Choosing N-representability conditions beyond P, Q and G: 7 electrons in 6 orbitals of the radical [CH2]C(=C)O with its C2–C3 bond stretched to 1.55 Å

The radical C₃H₅O (SMILES [CH2]C(=C)O, with its heavy atoms numbered from the left), with its C2–C3 bond stretched from 1.38 to 1.55 Å. Bond lengths in Å: C1–C2 1.38; C2–O 1.37. We keep 7 electrons in 6 localized ROHF/cc-pVDZ orbitals of the doublet, and freeze the other 24. Filled in the mean field: 1 = σ(C2–O), 2 = σ(C1–C2), 3 = p(O). Half filled: 4 = p(C3). Empty: 5 = σ*(C2–O), 6 = σ*(C1–C2).

H = Σ h_pq E_pq + ½ Σ (pq|rs)(E_pq E_rs − δ_qr E_ps), where E_pq = a_p†a_q + b_p†b_q, and a and b annihilate up and down electrons. Our bounds are for this finite model, defined by these rounded integrals, with h_pq = h_qp, (pq|rs) = (qp|rs) = (rs|pq) and all others zero. Repulsion integrals under 3 were replaced by their mean field. All energies are in millihartree.
h11 = −4111, h22 = −3251, h33 = −3283, h44 = −1796, h55 = −2865, h66 = −2031, h12 = −135, h15 = 181, h16 = 7, h25 = −107, h26 = 271, h34 = 21, h56 = 63
(11|11) = 846, (11|22) = 399, (11|33) = 642, (11|44) = 243, (11|55) = 721, (11|66) = 406, (22|22) = 756, (22|33) = 292, (22|44) = 275, (22|55) = 459, (22|66) = 677, (33|33) = 739, (33|44) = 204, (33|55) = 560, (33|66) = 294, (44|44) = 479, (44|55) = 260, (44|66) = 274, (55|55) = 694, (55|66) = 464, (66|66) = 662
(12|12) = 9, (13|13) = 60, (15|15) = 179, (16|16) = 12, (24|24) = 6, (25|25) = 25, (26|26) = 147, (35|35) = 26, (46|46) = 4, (56|56) = 28
(11|12) = 12, (11|15) = −88, (11|16) = 7, (11|25) = 41, (11|26) = −84, (11|34) = −9, (11|56) = −14, (22|12) = 6, (22|15) = 87, (22|16) = −23, (22|25) = −12, (22|26) = −13, (22|34) = 7, (22|56) = −13, (33|15) = −157, (33|16) = 8, (33|25) = 30, (33|26) = −39, (33|34) = −12, (33|56) = −13, (44|12) = −3, (44|15) = 31, (44|16) = 6, (44|25) = −11, (44|26) = −18, (44|34) = −5, (44|56) = 15, (55|12) = 11, (55|15) = −20, (55|16) = 5, (55|25) = 27, (55|26) = −104, (55|34) = −7, (55|56) = −4, (66|12) = 4, (66|15) = 90, (66|16) = −17, (66|25) = −11, (66|26) = −5, (66|34) = 8, (66|56) = −7
(12|15) = 11, (12|16) = −8, (12|25) = 13, (12|26) = −9, (12|56) = −12, (13|24) = −3, (13|35) = −28, (15|16) = −6, (15|25) = −5, (15|26) = −35, (15|34) = 4, (15|56) = 8, (16|25) = −10, (16|26) = −5, (16|56) = 16, (24|46) = 3, (25|26) = −8, (25|56) = −21, (26|34) = 6, (26|56) = −12

How cheaply can we bound the energy E of the lowest doublet to within 0.2? The variational 2-RDM (two-electron reduced density matrix) lower bound, or bootstrap, is a semidefinite program. Its unknowns are the one- and two-body moments (expectation values), and it minimizes ⟨H⟩ under conditions that the true state meets. The moments that it finds, the minimizer, need not be those of any state. They can be taken real, and averaged over spin rotations and the changes of orbitals' signs that leave H unchanged. For an open shell, averaging over rotations makes the program smaller but the bound weaker. We start with the sum rules ⟨N⟩ = 7, ⟨E_pq N⟩ = 7⟨E_pq⟩ and ⟨S²⟩ = ¾, and with ⟨O†O⟩ ≥ 0 for every O that removes two electrons (the P condition), adds two (Q) or moves one (G). At each step we try further conditions, going on to larger ones, up to a limit, if none gains much. We shortlist them by their results, and from that list keep the cheapest that meets the target, or else the cheapest that gains at least two thirds as much as the best.

For orbital 1, say, α1 = a1†a1, β1 = b1†b1, α1′ = 1 − α1, n1 = E11, m1 = 2 − n1, q1 = n1 − 1, S1 is its spin, and z1, s1 and d1 project on zero, single and double occupation. A configuration lists the number of electrons in each orbital. The upper bound comes from a truncated configuration-interaction (CI) trial state, here CISD (up to two electrons moved from 222100), at −14137.901. Its main configurations, with their weights rounded down, are 222100 98.9%, 022120 0.57%, 202102 0.37%, 112111 0.04%. We build several such states with the help of full CI, which is affordable here, and pick one with a small error. Full CI also guides the search, by showing how much is left to gain. Numbers are computed in floating point unless they are called proved. Proved bounds are rounded outwards. Unproved energies and gains can be off by 1 in their last digit, as we round them so that they add up. Working uses the printed numbers, an expectation value given without working uses the unrounded moments, and a 0 may be a small number rounded.

Step 1. P, Q and G give −14138.890, which leaves a gap of 0.989. We show a few of the moments, rounded, in units of 10⁻⁵. We mostly pick ones that differ a lot from the trial state's, or that a test below depends on.
moment | meaning | trial state | minimizer
z2 | σ(C1–C2) empty | 381 | 423
S1·S2 | spin correlation of σ(C2–O) and σ(C1–C2) | −29 | −33
S1·S4 | spin correlation of σ(C2–O) and p(C3) | 0 | −410
S2·S4 | spin correlation of σ(C1–C2) and p(C3) | −1 | 160
S4·S6 | spin correlation of p(C3) and σ*(C1–C2) | −1 | 160
E51² | a pair from σ(C2–O) to σ*(C2–O) | −15118 | −15409
E62² | a pair from σ(C1–C2) to σ*(C1–C2) | −12113 | −12583
Against the trial state, the minimizer changes the terms of H that move no electrons by +1.21. Among the others, it saves most on moving a pair from σ(C1–C2) to σ*(C1–C2) (−0.69), then a pair from σ(C2–O) to σ*(C2–O) (−0.52), then two electrons from σ(C2–O) and σ(C1–C2) to σ*(C2–O) and σ*(C1–C2) (−0.44).

Erdahl's T1 condition is ⟨O†O + OO†⟩ ≥ 0 for any sum O of products of three annihilators. The three-body terms cancel. T2 is like T1, but for products of a creator followed by two annihilators. The negative eigenvalues of the whole T1 matrix, over spin orbitals, add up to −2267 in those units, with most weight on products of the orbitals 145 (32%), 246 (23%), 256 (9%) and 125 (6%). Those of T2 add up to −9741, led by 1†14 (10%), 4†15 (8%), 2†24 (6%) and 4†26 (5%).

To find the numbered tests, we scan thousands of simple inequalities at the minimizer, and pick a few that it breaks, favouring short ones with a large estimated gain. For contrast, we sometimes add one that it meets.

(1) An odd number of electrons in σ(C1–C2), p(C3) and σ*(C1–C2) leaves a net spin. With Y = m2 − q4 − n6 and T = S2 − S4 + S6, Y + 2Tz is odd, so its square is at least 1, and averaging over rotations gives 3Y² + 4T² ≥ 3.
⟨Y²⟩ = ⟨1 + m2 + n6 + 2 z2 − s4 + 2 d6 − 2 m2q4 − 2 m2n6 + 2 q4n6⟩ = 100000 + 884 + 871 + 2(423) − 99990 + 2(419) − 2(28) − 2(1707) + 2(20) = 19
⟨T²⟩ = ⟨¾ s2 + ¾ s4 + ¾ s6 − 2 S2·S4 + 2 S2·S6 − 2 S4·S6⟩ = ¾(38) + ¾(99990) + ¾(34) − 2(160) + 2(−23) − 2(160) = 74360.5
⟨3Y² + 4T² − 3⟩ = 3(19) + 4(74360.5) − 300000 = −2501, which is impossible. The trial state gives 292.

(2) W = S1·S2 − S2·S4 vanishes unless σ(C1–C2) has an unpaired electron. If only orbital 1 has one too, W ≥ −¾, and if only 4 has, W ≥ −¼. If both have, W is 0 in the quartet and ±½√3 in the doublets. So, rounding down, W ≥ −⅞ s2.
⟨⅞ s2 + S1·S2 − S2·S4⟩ = ⅞(38) + (−33) − 160 ≈ −160, which is impossible. The trial state gives 27. Mixing in 160/187 ≈ 86% of the trial state would repair it, so alone it can close at most that much of the gap.

(3) The spin of σ(C1–C2) can't pair fully with σ(C2–O) and σ*(C1–C2) at once. They have spin j ≤ 1, and its product with a spin ½ is at least −(j + 1)/2. So S2·(S1 + S6) ≥ −s2.
⟨s2 + S1·S2 + S2·S6⟩ = 38 + (−33) + (−23) = −18, which is impossible. The trial state gives 6.2. So alone it can close at most 18/24.2 ≈ 74% of the gap.

Braces limit O to some orbitals. Three sets in braces give the orbitals for each of O's three factors. Doublet or quartet limits O to that spin. We can ask that a few orbitals have a positive reduced density matrix, with only the electron numbers and spins that the other orbitals can complete. Its higher moments are new unknowns, shared with any other condition on those orbitals.
A condition's cost is its number of Lagrange multipliers: one for an equation or inequality, and r(r + 1)/2 for each spin block with r rows, which makes 2034 for P, Q and G. Its least eigenvalue is that of its matrix at the current minimizer, in the moments' units, with a row for each distinct product of operators. Its gain is the rise in the bound when we add it and solve again. A density matrix has a row for each allowed state. Higher moments are chosen to make the least eigenvalue as large as possible, even where kept conditions share them.
To search for good orbitals for a type of condition, we estimate the gains of many choices, solve with up to three of the most promising, and list the best. Other candidates may just take the orbitals of a numbered test. In all we solve with 15 conditions, and list 9.
condition | cost | least eigenvalue | gain
(2) alone | 1 | – | 0.014
(3) alone | 1 | – | 0.021
(1) for every choice of orbitals | 60 | – | 0.037
quartet T2 on {2,5}†{1,5,6}{2,5,6} | 78 | −44 | 0.282
T1 on {6}{1,2,5}{1,2,5,6} | 84 | −58 | 0.345
density matrix of {1,2,6} | 104 | −4.5 | 0.310
doublet T1 on {1,2}{5,6}{1,2,5,6} | 136 | −65 | 0.476
density matrices of {1,2,6} and {2,5,6} | 208 | −4.5 | 0.415
T1 on {1,2,5,6} | 220 | −72 | 0.567
We keep doublet T1 on {1,2}{5,6}{1,2,5,6}, and the gap falls to 0.513.

Step 2.
moment | meaning | trial state | minimizer
d5 | σ*(C2–O) doubly occupied | 611 | 644
S1·S4 | spin correlation of σ(C2–O) and p(C3) | 0 | −419
S2·S4 | spin correlation of σ(C1–C2) and p(C3) | −1 | 174
S2·S5 | spin correlation of σ(C1–C2) and σ*(C2–O) | 11 | 17
E62² | a pair from σ(C1–C2) to σ*(C1–C2) | −12113 | −12334

The negative eigenvalues of T1 add up to −1656, led by 145 (44%), 246 (30%), 236 (5%) and 115 (2%). Those of T2 add up to −6662, led by 1†14 (15%), 4†15 (10%), 2†24 (7%) and 4†26 (7%).

(4) The spin of σ(C1–C2) can couple to σ*(C2–O) only while that holds one electron, and S2·S5 is −¾ in a singlet and ¼ in a triplet. So S2·S5 ≤ ¼ s5.
⟨¼ s5 − S2·S5⟩ = ¼(31) − 17 = −9.25, which is impossible. The trial state gives 3.4. So alone it can close at most 9.25/12.65 ≈ 73% of the gap.

(5) W = 3 S1·S5 + 2 S5·S6 vanishes unless σ*(C2–O) has an unpaired electron. If only orbital 1 has one too, W ≥ −9/4, and if only 6 has, W ≥ −3/2. If both have, W is 5/4 in the quartet and −5/4 ± ½√7 in the doublets. So, rounding down, W ≥ −(21/8) s5.
⟨(21/8) s5 + 3 S1·S5 + 2 S5·S6⟩ = (21/8)(31) + 3(−29) + 2(−18) ≈ −42, which is impossible. The trial state gives 11. So alone it can close at most 42/53 ≈ 79% of the gap.

We solve with 12 conditions, and list 8.
condition | cost | least eigenvalue | gain
(4) alone | 1 | – | 0.015
(5) alone | 1 | – | 0.025
density matrix of {2,5} | 15 | −5.6 | 0.022
T2 on {5,6}†{5}{1,2} | 46 | −14 | 0.036
T1 on {6}{3,4}{1,2,6} | 65 | −232 | 0.044
quartet T2 on {2,5}†{1,5,6}{2,5,6} | 78 | −23 | 0.132
T1 on {1,2,5,6} | 220 | −21 | 0.091
T1 on {2,4,5,6} | 220 | −240 | 0.058
We keep quartet T2 on {2,5}†{1,5,6}{2,5,6}, and the gap falls to 0.381.

Step 3.
moment | meaning | trial state | minimizer
S1·S4 | spin correlation of σ(C2–O) and p(C3) | 0 | −475
S2·S4 | spin correlation of σ(C1–C2) and p(C3) | −1 | 178
S3·S6 | spin correlation of p(O) and σ*(C1–C2) | 0 | 4
S4·S6 | spin correlation of p(C3) and σ*(C1–C2) | −1 | 173
E62² | a pair from σ(C1–C2) to σ*(C1–C2) | −12113 | −12334

The negative eigenvalues of T1 add up to −1428, led by 145 (52%), 246 (34%), 244 (2%) and 126 (2%). Those of T2 add up to −5685, led by 1†14 (20%), 4†15 (15%), 4†26 (9%) and 2†24 (8%).

(6) While σ*(C1–C2) holds one electron, the other orbitals have spin 0 or 1, to make ½ in all. Then S6·S = ½(S² + S6² − (S − S6)²) is ¾ or −¼. So S6·S ≤ ¾ s6.
⟨S6·S⟩ = ⟨¾ s6 + S1·S6 + S2·S6 + S3·S6 + S4·S6 + S5·S6⟩ = ¾(61) + 11 + (−30) + 4 + 173 + (−26) ≈ 178
⟨¾ s6 − S6·S⟩ = ¾(61) − 178 ≈ −132, which is impossible. The trial state gives 40.

(7) An odd number of electrons in σ(C2–O), p(C3) and σ*(C2–O) leaves a net spin. With Y = m1 + q4 − n5 and T = S1 + S4 + S5, Y + 2Tz is odd, so 3Y² + 4T² ≥ 3.
⟨Y²⟩ = ⟨1 + m1 + n5 + 2 z1 − s4 + 2 d5 + 2 m1q4 − 2 m1n5 − 2 q4n5⟩ = 100000 + 1250 + 1317 + 2(589) − 99985 + 2(627) + 2(−4) − 2(2437) − 2(30) = 72
⟨T²⟩ = ⟨¾ s1 + ¾ s4 + ¾ s5 + 2 S1·S4 + 2 S1·S5 + 2 S4·S5⟩ = ¾(71) + ¾(99985) + ¾(63) + 2(−475) + 2(−30) + 2(123) ≈ 74325
⟨3Y² + 4T² − 3⟩ = 3(72) + 4(74325) − 300000 = −2484, which is impossible. The trial state gives 482. So alone it can close at most 2484/2966 ≈ 84% of the gap.

T2′ extends T2 by letting each of its two squares add its own single annihilators, on any of the same orbitals, to O. Three-positivity is ⟨O†O⟩ ≥ 0 for every O with terms of degree one and three, with the three-body moments as new unknowns.
We solve with 24 conditions, and list 12. From a long list like this one we also drop some at random, but never the best of all.
condition | cost | least eigenvalue | gain
(7) alone | 1 | – | 0.026
(6) for every choice of orbitals | 6 | – | 0.026
T1 on {4}{2,6}{2,3,4,6} | 61 | −239 | 0.040
density matrix of {1,4,5} | 104 | −18 | 0.030
T2′ on {2,6}†{4}{2,6} | 115 | −242 | 0.036
doublet T1 on {2,4}{4,6}{2,3,6} | 120 | −241 | 0.040
T2 on {2,6}†{2,4}{4,6} | 126 | −240 | 0.037
T1 on {2,4}{4,6}{2,3,6} | 130 | −241 | 0.040
T1 on {2,4,5,6} | 220 | −240 | 0.041
density matrix of {1,2,4,6} | 846 | −7.3 | 0.099
T1 on {1,2,4,5,6} | 875 | −243 | 0.074
three-positivity on {2,4,6} | 1094 | −144 | 0.039
We keep the density matrix of {1,2,4,6}, and the gap falls to 0.282.

Step 4.
moment | meaning | trial state | minimizer
z3 | p(O) empty | 18 | 24
S3·S4 | spin correlation of p(O) and p(C3) | 0 | −25
S4·S5 | spin correlation of p(C3) and σ*(C2–O) | 0 | 17
E51² | a pair from σ(C2–O) to σ*(C2–O) | −15118 | −15271
E62² | a pair from σ(C1–C2) to σ*(C1–C2) | −12113 | −12288
Against the trial state, the minimizer changes the terms of H that move no electrons by +0.655. Among the others, it saves most on moving a pair from σ(C2–O) to σ*(C2–O) (−0.273), then a pair from σ(C1–C2) to σ*(C1–C2) (−0.257), then two electrons from σ(C2–O) and σ(C1–C2) to σ*(C2–O) and σ*(C1–C2) (−0.124).

The negative eigenvalues of T1 add up to −257, led by 246 (23%), 145 (21%), 236 (7%) and 256 (6%). Those of T2 add up to −1417, led by 5†45 (8%), 6†46 (7%), 3†34 (6%) and 4†15 (5%).

(8) The spin of p(O) can't pair fully with p(C3) and σ*(C2–O) at once. They have spin j ≤ 1. So S3·(S4 + S5) ≥ −s3.
⟨s3 + S3·S4 + S3·S5⟩ = 3 + (−25) + 0 = −22, which is impossible. The trial state gives 3.7.

We solve with 12 conditions, and list 7.
condition | cost | least eigenvalue | gain
(8) for every choice of orbitals | 60 | – | 0.004
density matrix of {3,4,5} | 104 | −0.99 | 0.011
density matrices of {1,3,4}, {2,3,4}, {3,4,5} and {3,4,6} | 416 | −1.1 | 0.012
T1 on {1,2,3,5,6} | 875 | −10 | 0.057
T1 on {1,2,4,5,6} | 875 | −34 | 0.029
three-positivity on {3,4,5} | 1094 | −13 | 0.011
T2 on {1,2,5}†{1,2,6}{1,2,5,6} | 1206 | −12 | 0.042
We keep T1 on {1,2,3,5,6}, and the gap falls to 0.225.

Step 5.
moment | meaning | trial state | minimizer
S3·S4 | spin correlation of p(O) and p(C3) | 0 | −26
S4·S5 | spin correlation of p(C3) and σ*(C2–O) | 0 | 16
E51² | a pair from σ(C2–O) to σ*(C2–O) | −15118 | −15257
E62² | a pair from σ(C1–C2) to σ*(C1–C2) | −12113 | −12282
E42E13 | electrons from σ(C1–C2) to p(C3) and from p(O) to σ(C2–O) | 0 | 144

The negative eigenvalues of T1 add up to −149, led by 246 (28%), 145 (27%), 236 (12%) and 446 (7%). Those of T2 add up to −997, led by 5†45 (8%), 3†34 (8%), 6†46 (7%) and 4†26 (6%).

(9) This tests the amplitude for moving two electrons from σ(C1–C2) and p(O) to σ(C2–O) and p(C3) with the T2 operators u = b3†a3a4 and v = b1†a2a3, writing (u,v) for ⟨u†v + vu†⟩.
(u,u) = ⟨α3β3′α4 + α3′β3α4′⟩ = ⟨½ m3 − z3 + ⅔ S3·S4⟩ = ½(44) − 20 + ⅔(−26) ≈ −15.3, which is already impossible
(v,v) = ⟨β1′α2α3 + β1α2′α3′⟩ = ⟨½ m1 − ¼ m1m2 − ¼ m1m3 + ¼ m2m3 + ⅓ S1·S2 + ⅓ S1·S3 + ⅓ S2·S3⟩ = ½(1245) − ¼(76) − ¼(4) + ¼(25) + ⅓(−30) + ⅓(0) + ⅓(−3) ≈ 598
(u,v) = ⟨a4†b1†b3a2⟩ = ⟨⅙ E12E43 + ⅓ E42E13⟩ = ⅙(−57) + ⅓(144) = 38.5
For O = 12u − v, (O,O) = 144(−15.3) + 598 − 24(38.5) ≈ −2529, which is impossible. The trial state gives 858. So alone it can close at most 2529/3387 ≈ 75% of the gap.

(10) Let T = S2 + S3 + S4, the spin of σ(C1–C2), p(O) and p(C3), and X = s4 − s2 − s3. If just 4 is singly occupied, X = 1 and a spin is left over, so T² ≥ ¾. Otherwise X ≤ 0. So T² ≥ ¾X.
⟨T² − ¾X⟩ = ⟨(3/2) s2 + (3/2) s3 + 2 S2·S3 + 2 S2·S4 + 2 S3·S4⟩ = (3/2)(70) + (3/2)(4) + 2(−3) + 2(−6) + 2(−26) = 41, so it holds. The trial state gives 99.

We solve with 19 conditions, and list 12.
condition | cost | least eigenvalue | gain
(9) alone | 1 | – | 0.005
density matrix of {2,3,4} | 104 | −1.0 | 0.005
T2 on {1,2,3,5,6}†{4}{3,4} | 135 | −16 | 0.013
density matrices of {1,3,4}, {2,3,4}, {3,4,5} and {3,4,6} | 416 | −1.1 | 0.006
T2 on {1,3,5,6}†{2,4}{3,4} | 484 | −18 | 0.010
density matrix of {1,2,3,4} | 846 | −0.58 | 0.017
quartet T2 on {3,4,5}†{1,3,4,5,6}{2,3,4,5,6} | 1035 | −16 | 0.008
T2 on {1,2,5}†{1,2,6}{1,2,5,6} | 1206 | −2.9 | 0.011
density matrices of {1,2,3,4} and {2,3,4,6} | 1692 | −0.59 | 0.028
quartet T2 on {2,3,4,5}†{1,3,4,5,6}{2,3,4,5,6} | 1830 | −16 | 0.011
all of T1 | 2695 | −31 | 0.015
T2′ on {1,2,3,4,6} | 10455 | −24 | 0.020
We keep the density matrices of {1,2,3,4} and {2,3,4,6}, and the gap falls to 0.197.

These five additions cost 3627, and meet the target. Leaving out each addition in turn would lose 0.000, 0.007, 0.035, 0.049 and 0.028. So doublet T1 on {1,2}{5,6}{1,2,5,6}, the costliest that the target can spare, could now be dropped, which would save 136 and leave a gap of 0.197. For comparison, P, Q and G would leave 0.248 with all of T1 at a cost of 2695, or 0.139 with all of T2′ at a cost of 30201.

For the member of the multiplet with Sz = S, which S₊ annihilates, instead of the average over rotations, P, Q and G alone would cost 5772 and leave an energy gap of 0.793.

For the conditions that we kept, the Lagrange multipliers write H as a constant plus terms with nonnegative expectation values (a sum-of-squares certificate, too long to print). Rounding them and the trial state, checking in exact arithmetic and rounding the result outwards proves −14138.098 ≤ E ≤ −14137.900.
Evaluating the certificate in the trial state shows where the remaining gap is, rounded so as to add up: 0.007 in P, 0.022 in Q, 0.140 in G, 0.005 in quartet T2 on {2,5}†{1,5,6}{2,5,6}, 0.007 in the density matrix of {1,2,4,6}, 0.008 in T1 on {1,2,3,5,6} and 0.008 in the density matrices of {1,2,3,4} and {2,3,4,6}. The other condition has under 0.001. Full CI gives −14138.038, so 0.137 of the gap is the trial state's own error.